Intermediate Hamiltonians for a well behind a barrier in two dimensions

In the continuum in two dimensions, H = −∇² + V(r) (ħ = 1, mass ½), with V(r) = 12(r² − 2)e^(−r²/2). Bound the lowest level E with m = 0 and with |m| = 1, by splitting off a solvable Coulomb Hamiltonian H₀ and projecting the rest on N functions. Errors, in brackets, are relative to the binding energy.

Bounds are rounded outwards (lower ones down, upper ones up), and the Sturmians' κ and Z in the safe direction. Errors come from the printed numbers.

Write H = H₀ + W with W > 0. By Cauchy–Schwarz, W ≥ Σ|i⟩(B⁻¹)ᵢⱼ⟨j| for any N functions, where Bᵢⱼ = ⟨i|1/W|j⟩. Bazley takes H₀'s lowest eigenstates, so the levels are bounded below by those of an N×N matrix, but capped at the first level of H₀ that is left out. Ritz's upper bound uses ⟨i|W|j⟩ in place of B⁻¹. Integrals and eigenvalues are enclosed in interval arithmetic, and errors are measured from the middle of a validated node count's interval. The tables give that matrix's lowest eigenvalue, the cap, and the resulting bounds.

For m = 0, −14.9831165 < E < −14.9831164, and the next level is between −0.7096 and −0.7095. The base potential −10.5/r leaves W = 10.5/r + 12(r² − 2)e^(−0.5r²). H₀'s levels begin −441/4, −49/4 and −4.41, and its first two reduced radial functions are √r e^(−21r/2) and (1 − 7r)√r e^(−7r/2). In the first, ⟨1/W⟩ ≈ 0.01451605, whose inverse 68.8893 replaces ⟨W⟩ ≈ 196.821. For N = 2, with normalized functions, B ≈ [[0.01451605, −0.01694727], [−0.01694727, 0.5414450]] and B⁻¹ ≈ [[71.5021, 2.23802], [2.23802, 1.91696]].
N | matrix's lowest | cap | lower | Ritz | lower, next level
1 | −41.36 | −49/4 | −41.4 (176%) | 87 (681%) | −12.3 (1630%)
2 | −38.92 | −4.41 | −39.0 (160%) | −12.5 (17%) | −10.16 (1330%)
3 | −38.41 | −9/4 | −38.5 (157%) | −12.7 (15%) | −10.14 (1330%)
4 | −38.25 | −49/36 | −38.3 (156%) | −12.8 (15%) | −10.14 (1330%)
6 | −38.13 | −441/676 | −38.2 (155%) | −12.8 (15%) | −10.14 (1330%)

Bound Coulomb states are not complete, but the Sturmians Sₙ, which are √r e^(−κr) times Laguerre polynomials orthonormal in the weight 1/r, are. With a base −Z/r, they make H₀ + κ² diagonal, with entries 2κ(n + 0.5) − Z for n = 0, 1, …. Projecting W on Sₙ/r then proves E ≥ −κ² if that diagonal plus B⁻¹ is positive, and no omitted entry is negative. Any Z ≥ 10 keeps W positive, and Z is taken about as large as the omitted entries allow. The Ritz column uses its own κ, at which −κ² is its result. For N = 1, κ = 3.934 and Z = 11.7 give the entries −7.766 and 0.102, and B⁻¹ ≈ 7.76731 lifts the first to 0.0013. For N = 2, κ = 3.882 and Z = 19.4 give the entries −15.518, −7.754 and 0.01. Then B ≈ [[0.0619080, −0.0109905], [−0.0109905, 0.0810836]], and the sum [[1.03328, 2.24345], [2.24345, 4.88304]] has determinant 0.012.
N | κ | Z | lower | Sturmian Ritz | time
1 | 3.934 | 11.7 | −15.48 (3.3%) | −10.4 (31%) | 0.1 s
2 | 3.882 | 19.4 | −15.070 (0.58%) | −14.83 (1.0%) | 0.3 s
3 | 3.8715 | 27 | −14.9886 (0.037%) | −14.84 (0.96%) | 0.5 s
4 | 3.87103 | 34 | −14.9849 (0.012%) | −14.973 (0.068%) | 0.6 s
6 | 3.8708112 | 50 | −14.983180 (0.00042%) | −14.9814 (0.011%) | 0.9 s
From below, one Sturmian beats the best result with six bound states.

For |m| = 1, −6.85595 < E < −6.85594. With the base −10.5/r, H₀'s levels begin −49/4, −4.41 and −9/4, and its first two reduced radial functions are r^(3/2) e^(−7r/2) and (1 − 7r/5)r^(3/2) e^(−21r/10). In the first, ⟨1/W⟩ ≈ 0.4556545, whose inverse 2.19465 replaces ⟨W⟩ ≈ 7.91270. For N = 2, with normalized functions, B ≈ [[0.4556545, 0.002108790], [0.002108790, 0.1565646]] and B⁻¹ ≈ [[2.19478, −0.0295618], [−0.0295618, 6.38754]].
N | matrix's lowest | cap | lower | Ritz
1 | −10.055 | −4.41 | −10.06 (47%) | −4.33 (37%)
2 | −10.055 | −9/4 | −10.06 (47%) | −4.73 (31%)
3 | −10.053 | −49/36 | −10.06 (47%) | −4.89 (29%)
4 | −10.0503 | −441/484 | −10.06 (47%) | −4.96 (28%)
6 | −10.047 | −0.49 | −10.05 (47%) | −5.01 (27%)

The deeper base −39/r, tuned for N = 6, has the levels −169, −60.84 and −1521/49. In its lowest state, ⟨1/W⟩ ≈ 0.00444987, whose inverse 224.726 replaces ⟨W⟩ ≈ 314.694. For N = 2, with normalized functions, B ≈ [[0.004449869, −0.001903122], [−0.001903122, 0.01530355]] and B⁻¹ ≈ [[237.349, 29.5163], [29.5163, 69.0149]].
N | matrix's lowest | cap | lower | Ritz
1 | 55.73 | −60.84 | −60.9 (788%) | 146 (2230%)
2 | −3.886 | −1521/49 | −31.1 (354%) | −0.73 (89%)
3 | −6.8692 | −169/9 | −18.8 (174%) | −6.793 (0.92%)
4 | −6.8751 | −1521/121 | −12.58 (83%) | −6.815 (0.60%)
6 | −6.8770 | −6.76 | −6.877 (0.31%) | −6.830 (0.38%)
The cap sets the lower bound on E at N = 1, 2, 3 and 4.

With Sturmians, the entries are 2κ(n + 1.5) − Z. For N = 1, κ = 2.74 and Z = 13.6 give the entries −5.38 and 0.1, and B⁻¹ ≈ 5.38098 lifts the first to 0.00098. For N = 2, κ = 2.64 and Z = 18.4 give the entries −10.48, −5.2 and 0.08. Then B ≈ [[0.095394660, −0.00066415933], [−0.00066415933, 0.070974896]], and the sum [[0.0034501, 0.098101], [0.098101, 8.8904]] has determinant 0.021.
N | κ | Z | lower | Sturmian Ritz | time
1 | 2.74 | 13.6 | −7.51 (9.5%) | −5.90 (14%) | 0.1 s
2 | 2.64 | 18.4 | −6.97 (1.7%) | −6.05 (12%) | 0.4 s
3 | 2.624 | 23 | −6.886 (0.44%) | −6.59 (3.9%) | 0.6 s
4 | 2.6207 | 28 | −6.869 (0.19%) | −6.824 (0.47%) | 0.7 s
6 | 2.61859 | 39 | −6.8571 (0.017%) | −6.839 (0.25%) | 1.2 s
From below, four Sturmians beat the best result with six bound states.